The order of the low levels of LiH₄⁵⁺ (regular pentagon, R = 1.5 bohr)

Two electrons move in the continuum around fixed nuclei: Li, H(1), H(2), H(3) and H(4) go round a regular pentagon of side R, where R = 1.5. In atomic units Ĥ = h₁ + h₂ + 1/r₁₂, with h = −∇²/2 − 3/r_Li − 1/r_H(1) − 1/r_H(2) − 1/r_H(3) − 1/r_H(4). Energies omit the nuclear repulsion, 3·1/1.5 + 2·3/1.5 + 3·1/2.427 + 2·3/2.427 ≈ 9.708. The point group is C2v, with Li at (0, 0, 0.91), H(1) at (0, 1.21, 0.03) and H(2) at (0, 0.75, −1.40) and the others placed by symmetry. Levels are numbered 1¹A₁, 2¹A₁, … in each sector. How much of their order can be proved?

Bounds are rounded outwards (lower ones down, upper ones up). Gaps come from the printed numbers.

The states of h below −1.13 are counted by the eigenvalues above 1 of its Birman–Schwinger kernel. Expanding that in 1925 Sturmians, with a bound on the rest, shows that eigenvalue number 29 is at most 0.985, so there are only 28: 12×a₁ + 7×b₂ + 6×b₁ + 3×a₂. Gaussian orbitals |i⟩ approximate those, and 2×b₂ + 2×b₁ + 4×a₁ + a₂ more allow for correlation. Bounds on their residuals prove h ≥ Σ eᵢ|i⟩⟨i| − 1.13(1 − P), where P projects on all 37. These are the main ones used below, with their radius about the centre of charge, their mean inverse distance from each kind of centre (which shows where they sit) and their e:

orbital | √⟨r²⟩ | ⟨1/r_Li⟩ | ⟨1/r_H(1)⟩ | ⟨1/r_H(2)⟩ | e
1a₁ | 1.04 | 2.97 | 0.68 | 0.42 | −6.687
2a₁ | 1.33 | 0.78 | 0.79 | 0.79 | −3.998
1b₂ | 1.47 | 0.75 | 0.95 | 0.55 | −3.647
1b₁ | 1.56 | 0.83 | 0.60 | 0.45 | −3.059
3a₁ | 1.8 | 0.66 | 0.68 | 0.85 | −2.964
4a₁ | 2.0 | 0.84 | 0.54 | 0.39 | −2.701
2b₂ | 1.9 | 0.61 | 0.58 | 0.76 | −2.633
5a₁ | 2.1 | 0.63 | 0.61 | 0.46 | −2.242
2b₁ | 2.1 | 0.56 | 0.48 | 0.54 | −2.224
1a₂ | 2.2 | 0.51 | 0.54 | 0.43 | −2.098

Without repulsion a configuration has its bare energy, the sum of its e. A state with an electron outside P is only known to lie above −6.687 − 1.13 = −7.817, a ceiling on every bound from these orbitals. Bazley's projection restores part of the repulsion: by Cauchy–Schwarz, 1/r₁₂ is at least the operator that is (Q r₁₂ Q)⁻¹ on a set Q of configurations and 0 elsewhere, so that replacement lowers every level. Here Q holds all 1369 products, and the true Ĥ in the same space gives upper bounds (44 s). Each gap is relative to the level's distance below the one-electron ion at −6.679.

level | leading configuration (uncertified) | its bare energy | lower | upper | gap
1¹A₁ | (1a₁)² 95% | −6.687 − 6.687 = −13.374 | −11.822 | −11.657 | 3.3%
1³A₁ | 1a₁ 2a₁ 97% | −6.687 − 3.998 = −10.685 | −10.091 | −10.073 | 0.53%
2¹A₁ | 1a₁ 2a₁ 90% | −6.687 − 3.998 = −10.685 | −10.012 | −9.967 | 1.4%
1³B₂ | 1a₁ 1b₂ 97% | −6.687 − 3.647 = −10.334 | −9.687 | −9.660 | 0.91%
1¹B₂ | 1a₁ 1b₂ 94% | −6.687 − 3.647 = −10.334 | −9.642 | −9.602 | 1.4%
2³A₁ | 1a₁ 3a₁ 96% | −6.687 − 2.964 = −9.651 | −9.118 | −9.095 | 0.95%
1³B₁ | 1a₁ 1b₁ 95% | −6.687 − 3.059 = −9.746 | −9.066 | −9.044 | 0.93%
3¹A₁ | 1a₁ 3a₁ 89% | −6.687 − 2.964 = −9.651 | −9.052 | −8.996 | 2.4%
1¹B₁ | 1a₁ 1b₁ 90% | −6.687 − 3.059 = −9.746 | −9.012 | −8.978 | 1.5%
2³B₂ | 1a₁ 2b₂ 94% | −6.687 − 2.633 = −9.320 | −8.792 | −8.769 | 1.1%
2¹B₂ | 1a₁ 2b₂ 89% | −6.687 − 2.633 = −9.320 | −8.757 | −8.720 | 1.8%
3³A₁ | 1a₁ 4a₁ 94% | −6.687 − 2.701 = −9.388 | −8.741 | −8.715 | 1.3%
4¹A₁ | 1a₁ 4a₁ 87% | −6.687 − 2.701 = −9.388 | −8.680 | −8.634 | 2.4%
4³A₁ | 1a₁ 5a₁ 95% | −6.687 − 2.242 = −8.929 | −8.417 | −8.393 | 1.4%
2³B₁ | 1a₁ 2b₁ 92% | −6.687 − 2.224 = −8.911 | −8.414 | −8.391 | 1.3%
5¹A₁ | 1a₁ 5a₁ 88% | −6.687 − 2.242 = −8.929 | −8.390 | −8.351 | 2.3%
2¹B₁ | 1a₁ 2b₁ 86% | −6.687 − 2.224 = −8.911 | −8.386 | −8.352 | 2.0%
1³A₂ | 1a₁ 1a₂ 96% | −6.687 − 2.098 = −8.785 | −8.314 | −8.297 | 1.1%
1¹A₂ | 1a₁ 1a₂ 96% | −6.687 − 2.098 = −8.785 | −8.312 | −8.294 | 1.1%

The same calculation puts every other level at −8.264 or above, so exactly 10·1 + 9·3 = 37 states lie lower, counting each level's spin and spatial degeneracy. The proved order is 1¹A₁ < 1³A₁ < 2¹A₁ < 1³B₂ < 1¹B₂ < 2³A₁ < {1³B₁, 3¹A₁, 1¹B₁} < 2³B₂ < {2¹B₂, 3³A₁} < 4¹A₁ < {4³A₁, 2³B₁} < {5¹A₁, 2¹B₁} < {1³A₂, 1¹A₂}, with chains of overlapping enclosures in braces. Within braces, 1³B₁ lies below 1¹B₁. Repulsion puts 2³A₁ below 1¹B₁, although 1a₁ 3a₁ starts 0.095 above 1a₁ 1b₁.

Separate Temple–Lehmann bounds with correlated Gaussians narrow 1¹A₁ to [−11.6693929, −11.6693781], 1³A₁ to [−10.074781, −10.074652], 2¹A₁ to [−9.97228, −9.97179] and 1³B₂ to [−9.662769, −9.662547].

Where one configuration makes up at least half of both a triplet and a singlet of the same symmetry, the best of these enclosures test Hund's rule. The means are those of the pure configuration in each spin:

configuration | levels | ⟨r₁₂⟩ | ⟨1/r₁₂⟩ | singlet − triplet | lower level
1a₁ 2a₁ | 1³A₁, 2¹A₁ | 1.82, 1.74 | 0.635, 0.774 | [0.102372, 0.102991] | triplet
1a₁ 1b₂ | 1³B₂, 1¹B₂ | 1.66, 1.57 | 0.697, 0.796 | [0.020547, 0.060769] | triplet
1a₁ 3a₁ | 2³A₁, 3¹A₁ | 2.18, 2.15 | 0.550, 0.641 | [0.043, 0.122] | triplet
1a₁ 1b₁ | 1³B₁, 1¹B₁ | 1.59, 1.49 | 0.745, 0.873 | [0.032, 0.088] | triplet
1a₁ 2b₂ | 2³B₂, 2¹B₂ | 2.17, 2.13 | 0.565, 0.631 | [0.012, 0.072] | triplet
1a₁ 4a₁ | 3³A₁, 4¹A₁ | 1.72, 1.65 | 0.708, 0.847 | [0.035, 0.107] | triplet
1a₁ 5a₁ | 4³A₁, 5¹A₁ | 2.12, 2.11 | 0.553, 0.605 | [0.003, 0.066] | triplet
1a₁ 2b₁ | 2³B₁, 2¹B₁ | 2.31, 2.29 | 0.527, 0.572 | [0.005, 0.062] | triplet
1a₁ 1a₂ | 1³A₂, 1¹A₂ | 2.25, 2.25 | 0.507, 0.515 | [−0.015, 0.020] | undecided